Bound states of a tree with five attractive vertices and one lead

The wires are AB, BC, BD, DE, DF, FG, GH, HI, HJ of length 1. A half-infinite lead starts at E. A continuous ψ has the energy ∫ψ′² + Σαψ(vertex)², with α = −3 at A, B, F and J; α = −2 at G; α = 0 at C, D, H and I; α = 2 at E. Count the levels λ = −κ² below the continuum, and bound them.

Bounds on λ and κ are rounded outwards (lower ones down, upper ones up), and for the supersolution κ coth κℓ is rounded down and κ/sinh κℓ up. Percentages and factors come from the printed bounds, and are rounded up.

For given vertex values, named after the vertices, the least energy is approached with ψ linear on the wires and nearly constant on the leads:

−2A² + C² + 3D² + 3E² − F² + 3H² + I² − 2J² − 2AB − 2BC − 2BD − 2DE − 2DF − 2FG − 2GH − 2HI − 2HJ
= −2(A + B/2)² + (C − B)² − (1/2)(B + 2D)² + 3(E − D/3)² + (14/3)(D − 3F/14)² − (17/14)(F + 14G/17)² + (14/17)(G − 17H/14)² + (I − H)² + (11/14)(H − 14J/11)² − (36/11)J².

With four negative squares, there are exactly four negative levels.

Cutting every wire at its midpoint lowers all levels, and forcing ψ = 0 at a vertex's neighbours raises the lowest. Either way, each attractive vertex is left at the centre of a star, whose κ solves one equation.

vertex | cut star | pinned star
A, J | κ[tanh(κ/2)] = 3, κ ≤ 3.244 | κ[coth(κ)] = 3, κ ≥ 2.98
B | κ[3 tanh(κ/2)] = 3, κ ≤ 1.544 | unbound: Σ1/ℓ = 3 ≥ 3
F | κ[2 tanh(κ/2)] = 3, κ ≤ 1.981 | κ[2 coth(κ)] = 3, κ ≥ 1.28
G | κ[2 tanh(κ/2)] = 2, κ ≤ 1.544 | unbound: Σ1/ℓ = 2 ≥ 2

So −10.6 ≤ λ₁ ≤ −8.88.

For given vertex values, the least energy plus κ²∫ψ² is a quadratic form. Its matrix Q has the diagonal α + κ×(leads) + Σκ coth κℓ and the off-diagonals −κ/sinh κℓ. At κ = 3.01, (κ coth κℓ, κ/sinh κℓ) is (3.024, 0.298) for ℓ = 1. Rounded down and applied to (50, 3, 1, 1, 1, 1, 1, 1, 1, 13), Q gives

A: 0.024×50 − 0.298×3 = 0.306
B: 6.072×3 − 0.298×(50 + 1 + 1) = 2.72
C: 3.024×1 − 0.298×3 = 2.13
D: 9.072×1 − 0.298×(3 + 1 + 1) = 7.582
E: 8.034×1 − 0.298×1 = 7.736
F: 3.048×1 − 0.298×(1 + 1) = 2.452
G: 4.048×1 − 0.298×(1 + 1) = 3.452
H: 9.072×1 − 0.298×(1 + 1 + 13) = 4.602
I: 3.024×1 − 0.298×1 = 2.726
J: 0.024×13 − 0.298×1 = 0.014

Such a positive vector with no negative row (a supersolution) makes Q positive semidefinite, so λ₁ ≥ −9.0601. In general Q has one negative pivot for each level below −κ². Take the pivots from A to J.

At κ = 3.001 they are 0.016, 0.410, 2.80, 8.81, 8.01, 3.02, 4.00, 9.03, 3.01, 0.0059, and at 3 the negative one is D's −1207, so −9.0061 ≤ λ₁ ≤ −9.0000.
At κ = 2.996 they are 0.011, −2.16, 3.05, 9.07, 8.00, 3.01, 3.99, 9.01, 3.00, 0.00097, and at 2.995 the negative ones are B's −3.0 and J's −2.2×10⁻⁵, so −8.9761 ≤ λ₂ ≤ −8.9700.
At κ = 1.579 they are −1.28, 2.52, 1.54, 4.95, 5.20, 0.343, 0.092, 0.110, −2.49, 1.63, and at 1.578 the negative ones are A's −1.3, H's −0.49 and J's −0.67, so −2.4933 ≤ λ₃ ≤ −2.4900.
At κ = 0.726 they are −1.83, 0.969, 0.302, 0.143, −2.00, 10.8, 0.262, 0.298, −1.66, 0.165, and at 0.725 the negative ones are A's −1.8, E's −3.5, H's −0.18 and J's −0.90, so −0.5271 ≤ λ₄ ≤ −0.5256.

Against those upper bounds, κ² of the deepest cut stars overstates the binding energies by at most 17%, 18%, 58% and a factor of 4.6, and the supersolution, with κ set just above the numerical ground state's, overstates the first by at most 0.67%.

With R the inverse of the zero-energy form's matrix, changing one α by −1/Rᵥᵥ makes that form singular, and a level passes through zero.

vertex | α | Rᵥᵥ | the count becomes
A | −3 | −3/4 | 3 for α ≥ −5/3
B | −3 | −1 | 3 for α ≥ −2
C | 0 | 0 | 4 for every α
D | 0 | 1/4 | 5 for α < −4
E | 2 | 13/36 | 5 for α < −10/13 ≈ −0.769
F | −3 | 7/9 | 5 for α < −30/7 ≈ −4.29
G | −2 | 85/36 | 5 for α < −206/85 ≈ −2.42
H | 0 | 7/9 | 5 for α < −9/7 ≈ −1.29
I | 0 | 16/9 | 5 for α < −9/16 ≈ −0.563
J | −3 | −11/36 | 3 for α ≥ 3/11 ≈ 0.273